Two-electron density-matrix bounds for H₂SiCHCHSiH₂ with C1–C2 at 2.4 Å, (10e, 10o)

The model geometry is planar C2h, with these bond lengths in Å: Si1–C1, Si2–C2 1.77; C1–C2 1.42; Si1–H1, Si2–H6 1.45; Si1–H2, Si2–H5 1.45; C1–H3, C2–H4 1.08. Angles: C2–C1–Si1 126°, H3–C1–Si1 118°, H1–Si1–C1 122°, H2–Si1–C1 124°. Dihedrals: Si2–C2–C1–Si1 180°, C2–C1–Si1–H1 180°. From there C1–C2 is set to 2.4 Å, the pieces moving rigidly. H is the Coulomb Hamiltonian of 10 electrons in the 10 natural orbitals of a ¹Ag CASSCF/6-31G solution, with 18 inner orbitals (8 ag, 1 bg, 1 au, 8 bu) kept full. This finite model is defined by its integrals in double precision, and its lower bounds say nothing about the continuum.

Orbitals (C2h labels; main atomic weights):
1 (ag): σ(Si1–H1, Si2–H6); H1/H6 1s 51%, Si 3p 33%
2 (bu): σ(Si1–H1, Si2–H6); H1/H6 1s 50%, Si 3p 33%
3 (au): π(Si–C, C–C); C 2p 56%, Si 3p 44%
4 (bg): π(Si–C); Si 3p 53%, C 2p 47%
5 (ag): σ(C1–C2); C 2p 78%, C 2s 17%
6 (bu): σ*(C1–C2); C 2p 74%, C 2s 21%
7 (au): π*(Si–C); Si 3p 56%, C 2p 44%
8 (bg): π*(Si–C, C–C); C 2p 53%, Si 3p 47%
9 (ag): σ*(Si1–H1, Si2–H6); H1/H6 1s 43%, Si 3p 25%, Si 3s 24%
10 (bu): σ*(Si1–H1, Si2–H6); H1/H6 1s 43%, Si 3s 25%

The determinant Φ with occupations |2222200000⟩ lies at −656.6407 hartree. E is H's lowest singlet eigenvalue, in millihartree (mEh) from there, and −E will be called the correlation energy. How closely does each positivity condition bound E, and what does it forbid?

Energy bounds are rounded outwards (lower ones down, upper ones up). The gaps and percentages that follow come from the printed numbers, and are rounded down where marked ≥.

⟨H⟩ is linear in the one- and two-electron density matrices (the moments), so its minimum under conditions that every state obeys is a lower bound, here certified in interval arithmetic. The minimizing moments are called the optimum. With annihilators a, occupations n = a†a and their total N, ⟨B†B⟩ ≥ 0 for any linear combination B of monomials aa (D), a†a† (Q) or a†a (G). For aaa (T1) or a†aa (T2), the three-electron terms cancel in ⟨B†B + BB†⟩ ≥ 0. The moments are spin-invariant, and obey the sum rules ⟨X(N − 10)⟩ = ⟨XS_z⟩ = 0 for X = 1 or a†a. So the 10 electrons form 15 singlet and 30 triplet pairs, as do the 10 holes. The 719 distinct moments fill blocks of these sizes.
operators | Ag | Bg | Au | Bu
D, Q, spin 0 | 18 | 12 | 12 | 13
D, Q, spin 1 | 8 | 12 | 12 | 13
G, spin 0 | 26 | 24 | 24 | 26
G, spin 1 | 26 | 24 | 24 | 26
T1, spin 1/2 | 83 | 82 | 82 | 83
T1, spin 3/2 | 28 | 32 | 32 | 28
T2, spin 1/2 | 252 | 248 | 248 | 252
T2, spin 3/2 | 111 | 114 | 114 | 111

H couples Φ by V = 163 mEh to a function with occupations |2222020000⟩ that lies Δ = 441 above it, so those two alone reach about Δ/2 − √(V² + Δ²/4) = −54. Full CI (4,936 ¹Ag functions) gives a state Ψ with the leading weights |2222200000⟩ 0.735, |2222020000⟩ 0.071, |2211201100⟩ 0.057, |2220202000⟩ 0.018, |2212110100⟩ 0.015, |2221111000⟩ 0.015 and occupations 1.976, 1.975, 1.844, 1.828, 1.787, 0.213, 0.169, 0.160, 0.024, 0.024. Ψ proves E ≤ −170.343 and is numerically exact, so a lower bound's gap to that is its own slack. Among cheaper upper bounds, CISD (98 functions) gives −144, CISDT (522 functions) gives −144 and CISDTQ (1,694 functions) gives −168.3.

In the ladder, Pauli caps each spin orbital at one electron. An eigenvalue is the least value of a condition's mean square over B with coefficients of norm 1, and the last column has those below −10⁻⁵ of the next two conditions, at each optimum.
conditions | E ≥ | gap | gap over −E | seconds | eigenvalues
D | −5803 | 5632.657 | 3307% | 0.5 | Q −4.0, G −20
D+Pauli | −4372 | 4201.657 | 2467% | 0.5 | Q −1.0, G −8.0
DQ | −2594 | 2423.657 | 1423% | 0.5 | G −4.0, T1 −0.50
DG | −193.2 | 22.857 | 13% | 0.7 | Q −0.060, T1 −0.060
DQG | −189.80 | 19.457 | 11% | 0.7 | T1 −0.024, T2 −0.033
DQG+T1 | −177.02 | 6.677 | 3.9% | 2.0 | T2 −0.010
DQG+T2 | −171.792 | 1.449 | 0.85% | 13 | T1 −0.00005
DQG+T1+T2 | −171.791 | 1.448 | 0.85% | 17 | –

D alone lets orbital 2 [σ(Si1–H1, Si2–H6)] hold 4.85 electrons, and Pauli closes 25% of the D gap.

The D+Pauli optimum violates Q, for example on orbitals 1 [σ(Si1–H1, Si2–H6)] and 5 [σ(C1–C2)]. For B = a†₁↑a†₅↑, B†B = (1−n₁↑)(1−n₅↑) = 1 − n₁↑ − n₅↑ + n₁↑n₅↑ has the mean 0.001 in Ψ, but −0.977 in that optimum. In all, Q closes 42% of the D+Pauli gap. Imposing this inequality alone gains next to nothing. All of Q on these 2 orbitals gives E ≥ −4173, or 11% of the gain from Q.

The DQ optimum violates G, for example on orbitals 1, 2 [σ(Si1–H1, Si2–H6)], 5 [σ(C1–C2)] and 6 [σ*(C1–C2)]. Take B₁ = a†₂↑a₅↓ and B₂ = a†₁↑a₆↓.
rounded mean of | Ψ | DQ
B₁†B₁ = (1−n₂↑)n₅↓ = n₅↓ − n₂↑n₅↓ | 0.011 | −0.075
B₂†B₂ = (1−n₁↑)n₆↓ = n₆↓ − n₁↑n₆↓ | 0.002 | −0.083
B₁†B₂ = a†₅↓a₂↑a†₁↑a₆↓ = −a†₁↑a†₅↓a₆↓a₂↑ | 0.000 | −0.826
The last column's −0.083 for B₂ is already impossible, and the cross term makes it worse. For B = B₁ + B₂, ⟨B†B⟩ = −0.075 − 0.083 − 2×0.826 = −1.810, against 0.013 in Ψ. In all, G closes 99.2% of the DQ gap. Imposing this 2×2 block alone gives E ≥ −2584, or 0.4% of the gain from G. All of G on these 4 orbitals gives E ≥ −2568, or 1.1% of that gain.

The DG optimum violates Q, for example on orbitals 5 [σ(C1–C2)] and 6 [σ*(C1–C2)]. For B = a†₅↑a†₆↑, B†B = (1−n₅↑)(1−n₆↑) = 1 − n₅↑ − n₆↑ + n₅↑n₆↑ has the mean 0.011 in Ψ, but −0.006 in that optimum. In all, Q closes 15% of the DG gap. Imposing this inequality alone gains next to nothing. All of Q on these 2 orbitals gives E ≥ −193.0, or 5.9% of the gain from Q.

The DQG optimum violates T1, for example on orbitals 3 [π(Si–C, C–C)], 5 [σ(C1–C2)], 6 [σ*(C1–C2)] and 8 [π*(Si–C, C–C)]. Take B₁ = a₆↓a₆↑a₃↑ and B₂ = a₈↓a₆↑a₅↑ (braces are anticommutators).
rounded mean of | Ψ | DQG
{B₁†, B₁} = n₃↑n₆↑n₆↓ + (1−n₃↑)(1−n₆↑)(1−n₆↓) = 1 − n₃↑ − n₆↑ − n₆↓ + n₃↑n₆↑ + n₃↑n₆↓ + n₆↑n₆↓ | 0.140 | 0.136
{B₂†, B₂} = n₅↑n₆↑n₈↓ + (1−n₅↑)(1−n₆↑)(1−n₈↓) | 0.015 | 0.004
{B₁†, B₂} = [n₆↑ + (1−n₆↑)]a†₃↑a†₆↓a₈↓a₅↑ = a†₃↑a†₆↓a₈↓a₅↑ | −0.035 | −0.040
In the last column the cross term's size exceeds the Cauchy–Schwarz limit √(0.136×0.004) = 0.023. For B = B₁ + 3B₂, ⟨B†B + BB†⟩ = 0.136 + 9×0.004 − 6×0.040 = −0.068, against 0.065 in Ψ. In all, T1 closes 66% of the DQG gap. Imposing this 2×2 block alone gives E ≥ −189.71, or 0.7% of the gain from T1. All of T1 on these 4 orbitals gives E ≥ −189.52, or 2.2% of that gain.

The DQG optimum violates T2, for example on orbitals 3 [π(Si–C, C–C)], 5 [σ(C1–C2)], 6 [σ*(C1–C2)] and 8 [π*(Si–C, C–C)]. Take B₁ = a†₅↓a₆↓a₃↑ and B₂ = a†₅↓a₈↓a₅↑.
rounded mean of | Ψ | DQG
{B₁†, B₁} = n₃↑(1−n₅↓)n₆↓ + (1−n₃↑)n₅↓(1−n₆↓) = n₅↓ − n₃↑n₅↓ + n₃↑n₆↓ − n₅↓n₆↓ | 0.143 | 0.135
{B₂†, B₂} = n₅↑(1−n₅↓)n₈↓ + (1−n₅↑)n₅↓(1−n₈↓) | 0.018 | 0.000
{B₁†, B₂} = [(1−n₅↓) + n₅↓]a†₃↑a†₆↓a₈↓a₅↑ = a†₃↑a†₆↓a₈↓a₅↑ | −0.035 | −0.040
In the last column B₂ has a mean square of about zero, which by Cauchy–Schwarz leaves no room for such a cross term. For B = B₁ + 3B₂, ⟨B†B + BB†⟩ = 0.135 + 9×0.000 − 6×0.040 = −0.105, against 0.095 in Ψ. In all, T2 closes 93% of the DQG gap. Imposing this 2×2 block alone gives E ≥ −189.60, or 1.1% of the gain from T2. All of T2 on these 4 orbitals gives E ≥ −188.66, or 6.3% of that gain.

The DQG+T1 optimum violates T2, for example on orbitals 3 [π(Si–C, C–C)], 4 [π(Si–C)], 5 [σ(C1–C2)], 6 [σ*(C1–C2)], 7 [π*(Si–C)] and 8 [π*(Si–C, C–C)]. Take B₁ = a†₄↓a₇↓a₅↑, B₂ = a†₃↓a₈↓a₅↑ and B₃ = a†₅↓a₆↓a₅↑.
rounded mean of | Ψ | DQG+T1
{B₁†, B₁} = (1−n₄↓)n₅↑n₇↓ + n₄↓(1−n₅↑)(1−n₇↓) = n₄↓ − n₄↓n₅↑ − n₄↓n₇↓ + n₅↑n₇↓ | 0.1229 | 0.1250
{B₂†, B₂} = (1−n₃↓)n₅↑n₈↓ + n₃↓(1−n₅↑)(1−n₈↓) | 0.1165 | 0.1214
{B₃†, B₃} = n₅↑(1−n₅↓)n₆↓ + (1−n₅↑)n₅↓(1−n₆↓) | 0.0169 | 0.0188
{B₁†, B₂} = −[n₅↑ + (1−n₅↑)]a†₃↓a†₇↓a₈↓a₄↓ = −a†₃↓a†₇↓a₈↓a₄↓ | −0.0357 | −0.0269
{B₁†, B₃} = −[n₅↑ + (1−n₅↑)]a†₅↓a†₇↓a₆↓a₄↓ = −a†₅↓a†₇↓a₆↓a₄↓ | −0.0317 | −0.0363
{B₂†, B₃} = −[n₅↑ + (1−n₅↑)]a†₅↓a†₈↓a₆↓a₃↓ = −a†₅↓a†₈↓a₆↓a₃↓ | 0.0334 | 0.0420
For B = B₁ − B₂ + 4B₃, the last column gives ⟨B†B + BB†⟩ = 0.1250 + 0.1214 + 16×0.0188 + 2×0.0269 − 8×0.0363 − 8×0.0420 = −0.0254, against 0.0604 in Ψ. In all, T2 closes 78% of the DQG+T1 gap. Imposing this 3×3 block alone gives E ≥ −176.97, or 1.0% of the gain from T2. All of T2 on these 6 orbitals gives E ≥ −176.20, or 16% of that gain.

The optima's moments, here and above, are uncertified. In this selection, n with no arrow counts both spins, and S is an orbital's spin.
rounded mean of | Ψ | DQG+T1+T2 | DQG+T1 | DQG | DQ
n₁ | 1.976 | 1.975 | 1.973 | 1.971 | 1.000
n₂ | 1.975 | 1.975 | 1.973 | 1.970 | 1.000
n₃ | 1.844 | 1.842 | 1.842 | 1.836 | 1.000
n₄ | 1.828 | 1.824 | 1.816 | 1.806 | 1.000
n₅ | 1.787 | 1.785 | 1.785 | 1.778 | 1.000
n₆ | 0.213 | 0.216 | 0.222 | 0.234 | 1.000
n₇ | 0.169 | 0.172 | 0.176 | 0.181 | 1.000
n₈ | 0.160 | 0.162 | 0.162 | 0.167 | 1.000
n₉ | 0.024 | 0.024 | 0.025 | 0.029 | 1.000
n₁₀ | 0.024 | 0.024 | 0.026 | 0.029 | 1.000
a†₆↑a†₆↓a₅↓a₅↑ | −0.276 | −0.275 | −0.276 | −0.292 | −0.143
a†₇↑a†₇↓a₄↓a₄↑ | −0.145 | −0.146 | −0.130 | −0.148 | −0.438
a†₈↑a†₈↓a₃↓a₃↑ | −0.125 | −0.123 | −0.110 | −0.116 | −0.308
S₇·S₈ | −0.048 | −0.048 | −0.038 | −0.039 | 0.369
S₃·S₄ | −0.048 | −0.048 | −0.039 | −0.040 | 0.368

So −171.791 ≤ E ≤ −170.343. CISD provably holds at least 144/189.80 ≥ 75.8% of the correlation energy by DQG, and 144/171.791 ≥ 83.8% by DQG+T1+T2.